Where Temple's bound loses for ¹A₁g, ³Eu and ¹Eu in He₄H₂⁸⁺ (regular octahedron, R = 0.8 bohr)

Two electrons move in the continuum around fixed nuclei: He(1) and He(2) are the poles of a regular octahedron with every edge R, and He(3), H(1), He(4) and H(2) go round its equator, where R = 0.8. In atomic units Ĥ = h₁ + h₂ + 1/r₁₂, with h = −∇²/2 − 2/r_He(1) − 2/r_He(2) − 2/r_He(3) − 1/r_H(1) − 2/r_He(4) − 1/r_H(2). Energies omit the nuclear repulsion, 8·2/0.8 + 4·4/0.8 + 1/1.1314 + 2·4/1.1314 ≈ 47.955. The point group is D4h, with He(1) at (0, −0.57, 0) and H(1) at (0, 0, 0.57) and the others placed by symmetry. In each of the sectors ¹A₁g (totally symmetric), ³Eu (transforming like x) and ¹Eu, the levels are E₀ ≤ E₁ ≤ …, with each multiplet counted once. How is a trial function's residual spread over kinetic energy, and what does weighting it gain?

Bounds are rounded outwards (lower ones and ρ down, upper ones up), and gaps and percentages come from the printed numbers. Gaps, w and w·m are rounded up, and shares of ‖r‖² down.

Certified lower bounds on the levels of h include −12.990 (1a₁g), −9.345 (1eu), −5.950 (2a₁g), −4.460 (2eu) and −3.225 (3eu). Their sums bound the levels of Ĥ, as the repulsion is positive. Bazley's projection, 1/r₁₂ ≥ (Q r₁₂ Q)⁻¹ with Q spanned by the pairs of 35 orbitals, restores part of it:

sector | some low configurations without repulsion | Bazley's E₀ ≥ | Bazley's E₁ ≥
¹A₁g | (1a₁g)² −25.980, 1a₁g 2a₁g −18.940, (1eu)² −18.690 | −24.531 | −18.021
³Eu | 1a₁g 1eu −22.335, 1a₁g 2eu −17.450, 1a₁g 3eu −16.215 | −21.326 | −16.814
¹Eu | 1a₁g 1eu −22.335, 1a₁g 2eu −17.450, 1a₁g 3eu −16.215 | −20.912 | −16.784

For a normalized ψ of K symmetrized correlated Gaussians, λ = ⟨Ĥ⟩ is an upper bound and r = (Ĥ − λ)ψ is the residual. If λ < ρ ≤ E₁, then (Ĥ − E₀)(Ĥ − ρ) ≥ 0, which gives Temple's E₀ ≥ λ − ‖r‖²/(ρ − λ). Even with half its kinetic energy, h is certified to stay above −15.3. So with T the electrons' kinetic energy and any s > 0, Ĥ + c ≥ (T + s)/2 for c = 30.6 + s/2. Dividing the product by Ĥ + c discounts the residual's short wavelengths, and gives the weighted bound E₀ ≥ λ − μ(ρ + c)/(ρ − λ) for a certified μ ≥ 2⟨r|(T + s)⁻¹|r⟩. Both norms are rounded up far enough to cover the rounding of λ.

Both norms come from m(t) = ⟨r|exp(−tT)|r⟩, in which kinetic energies above about 1/t are damped: ‖r‖² = m(0), and μ must be at least 2∫exp(−st)m(t)dt over t > 0. That integrand is convex, so trapezoids overestimate it, and any μ ≥ Σ w·m will do. The weight w is exp(−st) times the lengths of the intervals beside t, with 2/s for the unbounded one. Each sector's first table has m for several bases, and that sum for the largest, all rounded up. Its second compares some smaller bases' gaps with their error, estimated by the height δ of their λ above the best one.

¹A₁g has ρ = −18.021, s = 5 and c = 33.1:

t | m, K = 4 | m, K = 16 | m, K = 64 | w | w·m
0 | 9.05 | 2.91 | 0.395 | 5.00×10⁻⁶ | 1.98×10⁻⁶
5×10⁻⁶ | not computed | not computed | 0.0594 | 2.00×10⁻⁵ | 1.19×10⁻⁶
2×10⁻⁵ | not computed | not computed | 0.0279 | 9.50×10⁻⁵ | 2.66×10⁻⁶
0.0001 | not computed | 0.733 | 0.00972 | 0.000480 | 4.67×10⁻⁶
0.0005 | 3.82 | 0.210 | 0.00335 | 0.00190 | 6.37×10⁻⁶
0.002 | 1.63 | 0.0736 | 0.00109 | 0.00941 | 1.03×10⁻⁵
0.01 | 0.464 | 0.0164 | 0.000210 | 0.0457 | 9.60×10⁻⁶
0.05 | 0.0737 | 0.00266 | 2.30×10⁻⁵ | 0.148 | 3.41×10⁻⁶
0.2 | 0.00591 | 0.000339 | 1.98×10⁻⁶ | 0.203 | 4.02×10⁻⁷

The sum is at most 4.06×10⁻⁵. With μ = 4.06×10⁻⁵ and λ = −24.4422809 the gap is 4.06×10⁻⁵·15.079/6.4212809 ≤ 0.0000954, against Temple's 0.395/6.4212809 ≤ 0.0616. So E₀ ∈ [−24.4423763, −24.4422809].

K | λ | δ | ‖r‖² | μ | Temple gap/δ | weighted gap/δ
1 | −24.153 | 0.289 | 20.1 | 0.603 | 11 | 5.1
2 | −24.366 | 0.0763 | 13.9 | 0.175 | 29 | 5.5
4 | −24.417 | 0.0253 | 9.05 | 0.0608 | 56 | 5.7
8 | −24.4353 | 0.00698 | 4.94 | 0.0174 | 110 | 5.9
16 | −24.44121 | 0.00107 | 2.91 | 0.00296 | 424 | 6.5

³Eu has ρ = −16.814, s = 5 and c = 33.1:

t | m, K = 8 | m, K = 32 | m, K = 128 | w | w·m
0 | 6.95 | 2.09 | 0.354 | 5.00×10⁻⁶ | 1.77×10⁻⁶
5×10⁻⁶ | not computed | not computed | 0.0383 | 2.00×10⁻⁵ | 7.66×10⁻⁷
2×10⁻⁵ | not computed | not computed | 0.0186 | 9.50×10⁻⁵ | 1.77×10⁻⁶
0.0001 | not computed | 0.338 | 0.00635 | 0.000480 | 3.05×10⁻⁶
0.0005 | 2.03 | 0.127 | 0.00186 | 0.00190 | 3.54×10⁻⁶
0.002 | 0.861 | 0.0457 | 0.000759 | 0.00941 | 7.15×10⁻⁶
0.01 | 0.321 | 0.0112 | 0.000213 | 0.0457 | 9.74×10⁻⁶
0.05 | 0.0521 | 0.00148 | 2.69×10⁻⁵ | 0.148 | 3.99×10⁻⁶
0.2 | 0.00326 | 0.000142 | 1.95×10⁻⁶ | 0.203 | 3.96×10⁻⁷

The sum is at most 3.22×10⁻⁵. With μ = 3.22×10⁻⁵ and λ = −21.293332 the gap is 3.22×10⁻⁵·16.286/4.479332 ≤ 0.000118, against Temple's 0.354/4.479332 ≤ 0.0791. So E₀ ∈ [−21.293450, −21.293332].

K | λ | δ | ‖r‖² | μ | Temple gap/δ | weighted gap/δ
2 | −21.113 | 0.180 | 17.1 | 0.345 | 22 | 7.3
4 | −21.242 | 0.0513 | 12.2 | 0.111 | 54 | 8.0
8 | −21.275 | 0.0183 | 6.95 | 0.0387 | 85 | 7.7
16 | −21.2888 | 0.00453 | 4.53 | 0.0108 | 223 | 8.7
32 | −21.29266 | 0.000672 | 2.09 | 0.00180 | 694 | 9.7

¹Eu has ρ = −16.784, s = 5 and c = 33.1:

t | m, K = 8 | m, K = 32 | m, K = 128 | w | w·m
0 | 8.41 | 2.12 | 0.440 | 5.00×10⁻⁶ | 2.20×10⁻⁶
5×10⁻⁶ | not computed | not computed | 0.0741 | 2.00×10⁻⁵ | 1.49×10⁻⁶
2×10⁻⁵ | not computed | not computed | 0.0289 | 9.50×10⁻⁵ | 2.75×10⁻⁶
0.0001 | not computed | 0.406 | 0.00872 | 0.000480 | 4.19×10⁻⁶
0.0005 | 3.17 | 0.174 | 0.00270 | 0.00190 | 5.13×10⁻⁶
0.002 | 1.28 | 0.0645 | 0.000978 | 0.00941 | 9.21×10⁻⁶
0.01 | 0.408 | 0.0152 | 0.000268 | 0.0457 | 1.23×10⁻⁵
0.05 | 0.0759 | 0.00190 | 3.21×10⁻⁵ | 0.148 | 4.76×10⁻⁶
0.2 | 0.00617 | 0.000171 | 2.28×10⁻⁶ | 0.203 | 4.63×10⁻⁷

The sum is at most 4.25×10⁻⁵. With μ = 4.25×10⁻⁵ and λ = −20.767763 the gap is 4.25×10⁻⁵·16.316/3.983763 ≤ 0.000175, against Temple's 0.440/3.983763 ≤ 0.111. So E₀ ∈ [−20.767938, −20.767763].

K | λ | δ | ‖r‖² | μ | Temple gap/δ | weighted gap/δ
2 | −20.558 | 0.210 | 17.2 | 0.395 | 22 | 8.1
4 | −20.703 | 0.0648 | 12.9 | 0.141 | 51 | 9.1
8 | −20.742 | 0.0258 | 8.41 | 0.0536 | 82 | 8.6
16 | −20.7622 | 0.00556 | 4.61 | 0.0130 | 208 | 9.6
32 | −20.76687 | 0.000893 | 2.12 | 0.00236 | 596 | 11

At most 2.72 m(t) of ‖r‖² can lie at kinetic energies T < 1/t, so the rest lies higher. That share is shown for the largest basis, using a lower bound on its ‖r‖². The table also gives the factors by which the error and the two norms fall as K grows, and the enclosure's width relative to the ionization energy (the ion's ground energy, from a separate trial function, less this level's upper bound: −12.988 + 24.442 = 11.454 for ¹A₁g, −12.988 + 21.293 = 8.305 for ³Eu, −12.988 + 20.767 = 7.779 for ¹Eu).

sector | share of ‖r‖² | K | δ falls by | μ by | ‖r‖² by | width | seconds for the largest basis
¹A₁g | 1 − 2.72·0.0279/0.393 ≥ 80% at T > 50000 | 4 → 16 | 24 | 21 | 3.1 | 0.00083% | 45
³Eu | 1 − 2.72·0.0383/0.352 ≥ 70% at T > 200000 | 8 → 32 | 27 | 22 | 3.3 | 0.0014% | 92
¹Eu | 1 − 2.72·0.0289/0.436 ≥ 81% at T > 50000 | 8 → 32 | 29 | 23 | 4.0 | 0.0022% | 110